Diamagnetism and the Landau bound combined

(a) A particle in the plane has H = Π² + V, where Π = p − A and ħ = 2m = 1. The field curl A is B = 3r, and V = r². Enclose its lowest energy E₀ over all angular momenta.
(b) As in (a), with B = 6r.

Bounds are rounded outwards (lower ones down, upper ones up). Gaps and percentages come from the rounded numbers as printed.

(a) As [Π₁, Π₂] = iB, Π² − B is a square. By the diamagnetic inequality also Π² ≥ div W − W² for any radial field W, with div W = W′ + W/r. Mixing them in shares θ and 1 − θ gives H ≥ U = V + θB + (1 − θ)(div W − W²).

θ = 1 has U = r² + 3r, and so E₀ ≥ 0.

θ = 0 with W = r has
  U = r² + (2 − r²) = 2
so E₀ ≥ 2.

θ = 1/3 with W = 6r/5 + 3/10 has
  U = r² + (1/3)·3r + (2/3)(−36r²/25 − 18r/25 + 231/100 + 3/(10r)) = r²/25 + 13r/25 + 77/50 + 1/(5r)
  r(U − 109/50) = r³/25 + 13r²/25 − 16r/25 + 1/5 = (64/125)(r − 5/8)² + r³/25 + r²/125 ≥ 0
so E₀ ≥ 109/50 = 2.18.

Upper bound. Take A azimuthal, of size r². Radial states see the potential r⁴ + r². The state ψ = e^(−ar²/2) has ⟨rⁿ⁺²⟩/⟨rⁿ⟩ = (n + 2)/(2a), and kinetic energy a. So ⟨H⟩ = a + 2/a² + 1/a, which has a minimum near a = 1.80, and a = 5/3 gives E₀ ≤ 5/3 + 18/25 + 3/5 = 224/75 < 2.99.

So 2.18 ≤ E₀ ≤ 2.99, a gap of 34% of ⟨Π²⟩ (2.38). Numerically (uncertified) E₀ ≈ 2.952. On the same scale the lower bounds 0.00, 2.00 and 2.18 miss it by 124%, 40% and 32%, and the upper by 1.6%.

(b) θ = 1 has U = r² + 6r, and so E₀ ≥ 0.

θ = 0 with W = r has
  U = r² + (2 − r²) = 2
so E₀ ≥ 2.

θ = 1/2 with W = 4r/3 + 2/3 has
  U = r² + (1/2)·6r + (1/2)(−16r²/9 − 16r/9 + 20/9 + 2/(3r)) = r²/9 + 19r/9 + 10/9 + 1/(3r)
  r(U − 14/5) = r³/9 + 19r²/9 − 76r/45 + 1/3 = (r − 2/5)²(r/9 + 29/15) + (4/15)(r − 3/10)² ≥ 0
so E₀ ≥ 14/5 = 2.8.

Upper bound. Take A azimuthal, of size 2r². Radial states see the potential 4r⁴ + r². The state ψ = e^(−ar²/2) has ⟨rⁿ⁺²⟩/⟨rⁿ⟩ = (n + 2)/(2a), and kinetic energy a. So ⟨H⟩ = a + 8/a² + 1/a, which has a minimum near a = 2.65, and a = 5/2 gives E₀ ≤ 5/2 + 32/25 + 2/5 = 209/50 = 4.18.

So 2.80 ≤ E₀ ≤ 4.18, a gap of 37% of ⟨Π²⟩ (3.73). Numerically (uncertified) E₀ ≈ 4.121. On the same scale the lower bounds 0.00, 2.00 and 2.80 miss it by 110%, 57% and 35%, and the upper by 1.6%.